Testing a trial state with one node for a quartic single well

A particle on the line has H = −d²/dx² + V with V = x⁴/2 + 2x² + 9x (ħ²/2m = 1). E₀ < E₁ < … are its levels. The state ψ = (1 + x)φ with φ = e^(−(x + 1)²) has as many nodes as the eigenfunction of E₁, and mean energy C. Prove or refute the claim E₁ ≤ C.

Bounds are rounded outwards (lower ones down, upper ones up), and C is rounded towards E₁. Gaps and percentages come from the rounded numbers as printed.

The variational principle covers the trial state only if it is orthogonal to the exact lowest state. Here ψ′/φ = −2x² − 4x − 1. Averaging over the normalized φ², x is Gaussian with mean −1 and variance 1/4, so ⟨x⟩ = −1, ⟨x²⟩ = 5/4, ⟨x³⟩ = −7/4, ⟨x⁴⟩ = 43/16, ⟨x⁵⟩ = −71/16 and ⟨x⁶⟩ = 499/64. Then
  norm = ⟨x² + 2x + 1⟩ = 5/4 − 2 + 1 = 1/4
  kinetic = ⟨4x⁴ + 16x³ + 20x² + 8x + 1⟩ = 43/4 − 28 + 25 − 8 + 1 = 3/4
  potential = ⟨x⁶/2 + x⁵ + 5x⁴/2 + 13x³ + 20x² + 9x⟩ = 499/128 − 71/16 + 215/32 − 91/4 + 25 − 9 = −73/128
so C = (3/4 − 73/128)/(1/4) = 23/32 > 0.718.

The harmonic potential V₀ = 4x² + 9x has levels eₙ = 2(2n + 1) − 81/16. Since
  V − V₀ + 2 = x⁴/2 − 2x² + 2 = (1/2)(x² − 2)² ≥ 0
min–max gives E₁ ≥ 15/16 − 2 = −17/16.

A second Ritz value is always an upper bound. Take φ = e^(−5(x + 1)²/4) and the orthogonal χ = (x + 1)φ. Matrix elements are taken as (g, Hh) = ∫(g′h′ + Vgh). Averaging over the normalized φ², x is Gaussian with mean −1 and variance 1/5, so ⟨x⟩ = −1, ⟨x²⟩ = 6/5, ⟨x³⟩ = −8/5, ⟨x⁴⟩ = 58/25, ⟨x⁵⟩ = −18/5 and ⟨x⁶⟩ = 148/25. Then
  (φ, Hφ) = ⟨x⁴/2 + 33x²/4 + 43x/2 + 25/4⟩ = 29/25 + 99/10 − 43/2 + 25/4 = −419/100
  (φ, Hχ) = ⟨x⁵/2 + x⁴/2 + 33x³/4 + 119x²/4 + 101x/4 + 15/4⟩ = −9/5 + 29/25 − 66/5 + 357/10 − 101/4 + 15/4 = 9/25
  (χ, Hχ) = ⟨x⁶/2 + x⁵ + 35x⁴/4 + 38x³ + 105x²/2 + 24x + 9/4⟩ = 74/25 − 18/5 + 203/10 − 304/5 + 63 − 24 + 9/4 = 11/100
  ‖χ‖² = ⟨x² + 2x + 1⟩ = 6/5 − 2 + 1 = 1/5
The Ritz values solve (E + 419/100)(E − 11/20) = 81/125, so E₀ ≤ −91/50 − √((237/100)² + 81/125) < −4.322 and E₁ ≤ −91/50 + √((237/100)² + 81/125) < 0.683. That is less than C, so the claim is true here.

So −1.063 ≤ E₁ ≤ 0.683, a gap of 35% of the spacing E₁ − E₀ (4.95). Numerically (uncertified) E₁ ≈ 0.6041. On the same scale the lower bound misses it by 34%, and the upper by 1.6%.